Lowest level of an octomino with free and attractive walls

· · A ·
B C D E
F G H ·

In the union of these 8 unit squares, a particle has the energy ∫|∇ψ|² + ∮αψ², so that ∂ψ/∂n + αψ = 0 on the boundary. Here α = −1 along the right of H, the right of A and the top of A; and α = 0 (free, or Neumann) on every other wall. Bound the lowest eigenvalue λ, in the continuum. Also bound s = ∫ψ² over the walls with α = −1, for the normalized ground state.

Bounds are rounded outwards (lower ones down, upper ones up). Gaps and the bounds on s come from the printed numbers.

A constant ψ gives λ ≤ (−1×3)/8 = −3/8. Along a straight run of squares, the energy per unit probability is at least the lowest level of an interval with the same length and end coefficients.

direction | runs | length | α at the ends | level ≥
along x | A | 1 | −1, 0 | −1.440
along x | BCDE | 4 | 0, 0 | 0
along x | FGH | 3 | −1, 0 | −1.010
along y | ADH | 3 | −1, 0 | −1.010
along y | BF, CG | 2 | 0, 0 | 0
along y | E | 1 | 0, 0 | 0

No square's two runs are cheaper than A's, so slicing gives λ ≥ −2.45.

From above, try a piecewise bilinear ψ with these corner values:

 ·  · 11 20  ·
 0  0  3  4  1
 0  0  1  1  1
 0  0  0  1  ·

Summed over A to H, ∫|∇ψ|² = (1078 + 0 + 34 + 40 + 36 + 0 + 4 + 4)/6 = 598/3 and ∫ψ² = (3772 + 0 + 52 + 202 + 126 + 0 + 4 + 22)/36 = 2089/18. The integral of ψ² is 1240/3 where α = −1. So λ ≤ −3852/2089 ≤ −1.843.

Hersch's method gives each shared edge its own number p, and adds p∫ψ² over that edge to the energy on one side and −p∫ψ² on the other, which changes nothing in total. Each square then separates into intervals with these Robin coefficients at their ends (α at walls), and λ is at least the lowest square's level. The table gives each interval's two coefficients and its ground state, with rounded constants and coordinates measured within the square, and adds up the exact levels, each rounded down.

square | x ends: ground state | y ends: ground state | level ≥
A | (0, −1): cosh(1.20x) | (2.1, −1): sinh(0.861y + 0.44) | −1.440 − 0.741 = −2.181
B | (0, −1.4): cosh(1.54x) | (0.3, 0): cos(0.522(1−y)) | −2.360 + 0.272 = −2.088
C | (1.4, −1.7): cosh(1.71x + 1.2) | (1.4, 0): cos(0.967(1−y)) | −2.928 + 0.934 = −1.994
D | (1.7, 1.3): cos(1.54x − 0.84) | (0.7, −2.1): cosh(2.13y + 0.34) | 2.363 − 4.538 = −2.175
E | (−1.3, 0): cosh(1.45(1−x)) | (0, 0): 1 | −2.106
F | (0, −1.1): cosh(1.28x) | (0, −0.3): cosh(0.577y) | −1.647 − 0.333 = −1.980
G | (1.1, −0.3): sin(0.608x + 0.50) | (0, −1.4): cosh(1.54y) | 0.369 − 2.360 = −1.991
H | (0.3, −1): cosh(1.13x + 0.27) | (0, −0.7): cosh(0.948y) | −1.275 − 0.898 = −2.173

Hence λ ≥ −2.181, set by A. Subdividing tightens this. Each row below uses the optimal p on its grid for the lower bound, and Rayleigh–Ritz with piecewise biquadratic functions for the upper one. Graded parts grow as 1:3:5:… from both ends.

parts per side | numbers p | functions | lower | upper | gap/(−upper) | time
1 | 9 | 47 | −2.178 | −2.103 | 3.6% | 6 ms
2 equal | 50 | 157 | −2.162 | −2.119 | 2.0% | 10 ms
4 graded | 228 | 569 | −2.140 | −2.128 | 0.56% | 20 ms
8 graded | 968 | 2161 | −2.1328 | −2.1297 | 0.15% | 70 ms
16 graded | 3984 | 8417 | −2.13077 | −2.12999 | 0.037% | 0.3 s

If α = −1 is changed to β, the old ground state shows that the new level is at most −2.12999 + (β + 1)s.

β | lower | upper | hence
−1.5 | −4.6858 | −4.6844 | s ≤ 5.12
−1.1 | −2.5723 | −2.5708 | s ≤ 4.43
−0.9 | −1.7255 | −1.7241 | s ≥ 4.04
−0.5 | −0.50338 | −0.50270 | s ≥ 3.25

The best biquadratic trial state has s = 4.24, with 56.2% along the top of A, 43.6% along the right of A and 0.2% along the right of H.